30 free fermions in a polyomino of 14 squares

· · A B ·
· C D E F
G H I J ·
K L M N ·

A to N are unit squares. Spinless fermions fill the lowest 30 levels λₙ of the continuum −∇² in their union, which has hard walls. Bound each level and the total energy. Is Weyl's two-term formula a bound?

Bounds are rounded outwards (lower ones down, upper ones up). Gaps and percentages come from the printed numbers.

With area 14, the Li–Yau bound on the sum is 2π×30²/14 ≥ 403.9. Cutting the region into rectangles, and freeing each side that isn't entirely wall, lowers every level. A rectangle's levels are π² times the sum of (half-waves/length)² along x and y:

piece | size | hard on | levels/π²
ABDE | 2×2 | top | 0 + (1/4)² = 1/16; (1/2)² + (1/4)² = 5/16; 0 + (3/4)² = 9/16; (1/2)² + (3/4)² = 13/16; 1 + (1/4)² = 17/16; 0 + (5/4)² = 25/16; 1 + (3/4)² = 25/16; (1/2)² + (5/4)² = 29/16; (3/2)² + (1/4)² = 37/16; 1 + (5/4)² = 41/16; (3/2)² + (3/4)² = 45/16; too high: 0 + (7/4)² = 49/16
C | 1×1 | left, top | (1/2)² + (1/2)² = 1/2; (1/2)² + (3/2)² = 5/2; (3/2)² + (1/2)² = 5/2; too high: (3/2)² + (3/2)² = 9/2
F | 1×1 | right, bottom, top | (1/2)² + 1 = 5/4; too high: (3/2)² + 1 = 13/4
GHIJKLMN | 4×2 | left, right, bottom | (1/4)² + (1/4)² = 1/8; (1/2)² + (1/4)² = 5/16; (1/4)² + (3/4)² = 5/8; (3/4)² + (1/4)² = 5/8; (1/2)² + (3/4)² = 13/16; 1 + (1/4)² = 17/16; (3/4)² + (3/4)² = 9/8; 1 + (3/4)² = 25/16; (1/4)² + (5/4)² = 13/8; (5/4)² + (1/4)² = 13/8; (1/2)² + (5/4)² = 29/16; (3/4)² + (5/4)² = 17/8; (5/4)² + (3/4)² = 17/8; (3/2)² + (1/4)² = 37/16; 1 + (5/4)² = 41/16; (3/2)² + (3/4)² = 45/16; too high: (1/4)² + (7/4)² = 25/8

Hard partitions raise every level:

piece | size | levels/π²
ABDE | 2×2 | (1/2)² + (1/2)² = 1/2; (1/2)² + 1 = 5/4; 1 + (1/2)² = 5/4; 1 + 1 = 2; (1/2)² + (3/2)² = 5/2; (3/2)² + (1/2)² = 5/2; 1 + (3/2)² = 13/4; (3/2)² + 1 = 13/4; too high: (1/2)² + 2² = 17/4
C, F | 1×1 | 1 + 1 = 2; too high: 1 + 2² = 5
GHIJKLMN | 4×2 | (1/4)² + (1/2)² = 5/16; (1/2)² + (1/2)² = 1/2; (3/4)² + (1/2)² = 13/16; (1/4)² + 1 = 17/16; (1/2)² + 1 = 5/4; 1 + (1/2)² = 5/4; (3/4)² + 1 = 25/16; (5/4)² + (1/2)² = 29/16; 1 + 1 = 2; (1/4)² + (3/2)² = 37/16; (1/2)² + (3/2)² = 5/2; (3/2)² + (1/2)² = 5/2; (5/4)² + 1 = 41/16; (3/4)² + (3/2)² = 45/16; 1 + (3/2)² = 13/4; (3/2)² + 1 = 13/4; (7/4)² + (1/2)² = 53/16; (5/4)² + (3/2)² = 61/16; (1/4)² + 2² = 65/16; (7/4)² + 1 = 65/16; too high: (1/2)² + 2² = 17/4

Crouzeix–Raviart levels μₙ on triangles of diameter at most h give 1/λₙ ≤ 1/μₙ + (0.1893h)² (Liu). This proves λ₃₃ ≥ 36.8, which lets the Lehmann–Goerisch method turn 32 piecewise polynomial Ritz functions into lower bounds. Level by level, there are four lower bounds and two upper ones:

n | ≥ cut | ≥ enclosing 5×4 box | ≥ Liu | ≥ Lehmann | ≤ Ritz | ≤ partitioned
1 | 0.61 | 1.01 | 1.72 | 1.73177 | 1.73178 | 3.09
2 | 1.23 | 2.19 | 3.42 | 3.44333 | 3.44335 | 4.94
3 | 3.08 | 2.86 | 4.60 | 4.61999 | 4.62000 | 4.94
4 | 3.08 | 4.04 | 5.86 | 5.89155 | 5.89157 | 8.02
5 | 4.93 | 4.16 | 7.26 | 7.29457 | 7.29459 | 10.49
6 | 5.55 | 5.94 | 8.48 | 8.53208 | 8.53210 | 12.34
7 | 6.16 | 6.02 | 9.41 | 9.48425 | 9.48428 | 12.34
8 | 6.16 | 6.93 | 10.73 | 10.79916 | 10.79918 | 12.34
9 | 8.01 | 7.13 | 11.80 | 11.87264 | 11.87266 | 12.34
10 | 8.01 | 8.78 | 12.66 | 12.74192 | 12.74194 | 15.43
11 | 10.48 | 9.10 | 13.98 | 14.07416 | 14.07418 | 17.89
12 | 10.48 | 10.26 | 14.40 | 14.51067 | 14.51069 | 19.74
13 | 11.10 | 10.48 | 16.19 | 16.29555 | 16.29557 | 19.74
14 | 12.33 | 11.44 | 17.04 | 17.19186 | 17.19189 | 19.74
15 | 15.42 | 11.86 | 17.14 | 17.28535 | 17.28537 | 19.74
16 | 15.42 | 12.33 | 19.56 | 19.73920 | 19.73921 | 22.83
17 | 15.42 | 13.42 | 19.60 | 19.76702 | 19.76709 | 24.68
18 | 16.03 | 14.82 | 20.62 | 20.79807 | 20.79809 | 24.68
19 | 16.03 | 15.42 | 23.02 | 23.27981 | 23.27995 | 24.68
20 | 17.88 | 15.81 | 23.61 | 23.87471 | 23.87487 | 24.68
21 | 17.88 | 16.18 | 23.97 | 24.25452 | 24.25464 | 25.30
22 | 20.97 | 16.67 | 24.12 | 24.38061 | 24.38068 | 27.76
23 | 20.97 | 17.00 | 26.75 | 27.06689 | 27.06730 | 32.08
24 | 22.82 | 18.97 | 27.35 | 27.65299 | 27.65336 | 32.08
25 | 22.82 | 19.73 | 27.77 | 28.13076 | 28.13109 | 32.08
26 | 24.67 | 19.76 | 28.94 | 29.33206 | 29.33255 | 32.08
27 | 24.67 | 19.96 | 30.03 | 30.39479 | 30.39569 | 32.70
28 | 25.29 | 21.73 | 31.45 | 31.87339 | 31.87463 | 37.63
29 | 25.29 | 21.81 | 31.99 | 32.46599 | 32.46718 | 40.10
30 | 27.75 | 22.60 | 32.77 | 33.22055 | 33.22301 | 40.10

Below, bracketing sums the cut and partitioned columns, and the finer Liu row and the last row sum theirs. The other rows are separate runs. Rows with a polynomial degree use Lehmann–Goerisch and Ritz, on meshes that are plain or graded towards the re-entrant corners. Liu's totals are compared with the last upper bound.

method | size | total ≥ | total ≤ | gap/upper | time
bracketing | 4 and 4 pieces | 420 | 647 | 35% | –
Liu, h = 0.35 | 636 edges | 477.1 | – | 14% | 0.2 s
Liu, h = 0.088 | 10608 edges | 546.2 | – | 1.1% | 4.1 s
degree 2 | 189 functions | no bound, as Ritz value 32 is 39.07 | 579.7 | – | 20 ms
degree 3 | 451 functions | 539 | 554 | 2.7% | 90 ms
degree 3, graded | 859 functions | 545.9 | 553.2 | 1.3% | 0.2 s
degree 5, graded | 3631 functions | 552.0002 | 552.0085 | 0.0015% | 0.7 s

With perimeter 18, Weyl's (14λ − 18√λ)/(4π) = n − 1/2 gives 2.47, 3.88, 5.17, 6.39, 7.58, 8.74, 9.87, 11.0, 12.1, 13.2, 14.3, 15.4, 16.4, 17.5, 18.6, 19.6, 20.7, 21.7, 22.7, 23.8, 24.8, 25.8, 26.9, 27.9, 28.9, 29.9, 30.9, 32.0, 33.0, 34.0. It is over 0.6% too high for n = 1, 2, 3, 4, 5, 6, 7, 8, 9, 10, 11, 12, 13, 14, 15, 17, 18, 21, 22, 24, 25, 26, 27, 29 and 30 and over 0.6% too low for n = 16, 19 and 23, so it bounds the levels from neither side. Its total is 565.